Four particles on a line with contact forces, of masses 1, 1, 3 and 3

In the 1D continuum (ħ = 1), four particles with masses 1, 1, 3 and 3 have
H = p₁²/2 + p₂²/2 + p₃²/6 + p₄²/6 − 2δ(x₁₂) − 2δ(x₁₃) − 2δ(x₁₄) − 2δ(x₂₃) − 2δ(x₂₄) − 3δ(x₃₄).
E is the bottom of the spectrum at zero total momentum, with no exchange symmetry imposed. Here xᵢⱼ = xᵢ − xⱼ.

Final and intermediate bounds are rounded outwards (lower ones down, upper ones up). Percentage gaps come from the printed bounds.

1. Pairs. If the momentum k is conjugate to a separation x, the lowest level of ak² − gδ(x) is −g²/(4a). A sum of such terms is at least the sum of their minima, and repulsions can be dropped. If each particle splits its kinetic energy equally among its pairs, they get a = 1/3, 2/9, 2/9, 2/9, 2/9, 1/9, and E ≥ −(4/(1/3) + 4·4/(2/9) + 9/(1/9))/4 = −41.25.

2. Local energy. The kinks of ψ = exp(−(1/2)(2|x₁₂| + 3|x₁₃| + 3|x₁₄| + 3|x₂₃| + 3|x₂₄| + 9|x₃₄|)) cancel every δ. With the particles in a given order, ψ decays along each gap at a rate that sums the coefficients across it. Let Q = Σ (change of rate at a particle)²/(its mass). With rates in units of 1/2, Hψ/ψ = −(1/8)Q. Up to symmetry, with relative multiplicities marked ×, the orders are
1234 (×2): rates 8, 12, 15; Q = 8² + 4² + 3²/3 + 15²/3 = 158
1324 (×2): rates 8, 17, 15; Q = 8² + 9²/3 + 2² + 15²/3 = 170
1342: rates 8, 17, 8; Q = 8² + 9²/3 + 9²/3 + 8² = 182
3124: rates 15, 17, 15; Q = 15²/3 + 2² + 2² + 15²/3 = 158
By Barta's inequality the worst order, 1342, gives E ≥ −(1/8)·182 = −22.75.

3. The same ψ as a trial state. An order's weight is its relative multiplicity (1 unless marked) over the product of its rates:
Σ weights = 2/1440 + 2/2040 + 1/1088 + 1/3825 ≤ 0.0035499,
Σ weights·Q = 316/1440 + 340/2040 + 182/1088 + 158/3825 ≥ 0.59469,
so E ≤ −(1/8)·0.59469/0.0035499 ≤ −20.94.

Result: −22.75 ≤ E ≤ −20.94. Relative to the trial state's total binding, 20.94, the gaps are 97.0% (equal shares) and 8.6% (local energy). Orders equivalent to 1342 hold 25.9% of ψ², and those equivalent to 1234, with the largest weight, hold 39.1%.

The same argument bounds each pair of fragments. Their largest Q add up to one of these values, each shown for one split:
234 and 1: 6² + 6²/3 + 12²/3 = 96
124 and 3: 5² + 5² = 50
34 and 12: 9²/3 + 9²/3 + 2² + 2² = 62
24 and 13: 3² + 3²/3 + 3² + 3²/3 = 24
So the break-up threshold is at least −(1/8)·96 = −12, and the cluster is bound by at least 8.94.

Second case. Four particles with masses 1, 1, 3 and 3 have
H = p₁²/2 + p₂²/2 + p₃²/6 + p₄²/6 − 3δ(x₁₂) − 4δ(x₁₃) − 4δ(x₁₄) − 4δ(x₂₃) − 4δ(x₂₄) − δ(x₃₄).

1. Pairs. If each particle splits its kinetic energy equally among its pairs, they get a = 1/3, 2/9, 2/9, 2/9, 2/9, 1/9, and E ≥ −(9/(1/3) + 4·16/(2/9) + 1/(1/9))/4 = −81.

2. Local energy. The kinks of ψ = exp(−(3/2)(|x₁₂| + 2|x₁₃| + 2|x₁₄| + 2|x₂₃| + 2|x₂₄| + |x₃₄|)) cancel every δ. With rates in units of 3/2, Hψ/ψ = −(9/8)Q. Up to symmetry, with relative multiplicities marked ×, the orders are
1234 (×2): rates 5, 8, 5; Q = 5² + 3² + 3²/3 + 5²/3 = 136/3
1324 (×2): rates 5, 6, 5; Q = 5² + 1²/3 + 1² + 5²/3 = 104/3
1342: rates 5, 6, 5; Q = 5² + 1²/3 + 1²/3 + 5² = 152/3
3124: rates 5, 6, 5; Q = 5²/3 + 1² + 1² + 5²/3 = 56/3
By Barta's inequality the worst order, 1342, gives E ≥ −(9/8)·(152/3) = −57.

3. The same ψ as a trial state.
Σ weights = 2/200 + 2/150 + 1/150 + 1/150 = 11/300 ≤ 0.036667,
Σ weights·Q = (272/3)/200 + (208/3)/150 + (152/3)/150 + (56/3)/150 = 62/45 ≥ 1.3777,
so E ≤ −(9/8)·1.3777/0.036667 ≤ −42.26.

Result: −57 ≤ E ≤ −42.26. Relative to the trial state's total binding, 42.26, the gaps are 91.7% (equal shares) and 34.9% (local energy). Orders equivalent to 1342 hold 18.2% of ψ², and those equivalent to 1324, with the largest weight, hold 36.4%.

The same argument bounds each pair of fragments. Their largest Q add up to one of these values, each shown for one split:
234 and 1: 4² + 1²/3 + 3²/3 = 58/3
124 and 3: 3² + 3² = 18
34 and 12: 1²/3 + 1²/3 + 1² + 1² = 8/3
24 and 13: 2² + 2²/3 + 2² + 2²/3 = 32/3
So the break-up threshold is at least −(9/8)·(58/3) = −21.75, and the cluster is bound by at least 20.51.

Third case. Four particles with masses 1, 1, 3 and 3 have
H = p₁²/2 + p₂²/2 + p₃²/6 + p₄²/6 − 2δ(x₁₂) − δ(x₁₃) − δ(x₁₄) − δ(x₂₃) − δ(x₂₄) − 3δ(x₃₄).

1. Pairs. If each particle splits its kinetic energy equally among its pairs, they get a = 1/3, 2/9, 2/9, 2/9, 2/9, 1/9, and E ≥ −(4/(1/3) + 4/(2/9) + 9/(1/9))/4 = −27.75.

2. Local energy. The kinks of ψ = exp(−(1/4)(4|x₁₂| + 3|x₁₃| + 3|x₁₄| + 3|x₂₃| + 3|x₂₄| + 18|x₃₄|)) cancel every δ. With rates in units of 1/4, Hψ/ψ = −(1/32)Q. Up to symmetry, with relative multiplicities marked ×, the orders are
1234 (×2): rates 10, 12, 24; Q = 10² + 2² + 12²/3 + 24²/3 = 344
1324 (×2): rates 10, 28, 24; Q = 10² + 18²/3 + 4² + 24²/3 = 416
1342: rates 10, 28, 10; Q = 10² + 18²/3 + 18²/3 + 10² = 416
3124: rates 24, 28, 24; Q = 24²/3 + 4² + 4² + 24²/3 = 416
By Barta's inequality a worst order, 1324, gives E ≥ −(1/32)·416 = −13.

3. The same ψ as a trial state.
Σ weights = 2/2880 + 2/6720 + 1/2800 + 1/16128 ≤ 0.0014113,
Σ weights·Q = 688/2880 + 832/6720 + 416/2800 + 416/16128 ≥ 0.53706,
so E ≤ −(1/32)·0.53706/0.0014113 ≤ −11.89.

Result: −13 ≤ E ≤ −11.89. Relative to the trial state's total binding, 11.89, the gaps are 133% (equal shares) and 9.3% (local energy). Orders equivalent to 1324 hold 21.1% of ψ², and those equivalent to 1234, with the largest weight, hold 49.2%.

The same argument bounds each pair of fragments. Their largest Q add up to one of these values, each shown for one split:
234 and 1: 21²/3 + 21²/3 = 294
124 and 3: 7² + 7² = 98
34 and 12: 18²/3 + 18²/3 + 4² + 4² = 248
24 and 13: 3² + 3²/3 + 3² + 3²/3 = 24
So the break-up threshold is at least −(1/32)·294 ≥ −9.19, and the cluster is bound by at least 2.7.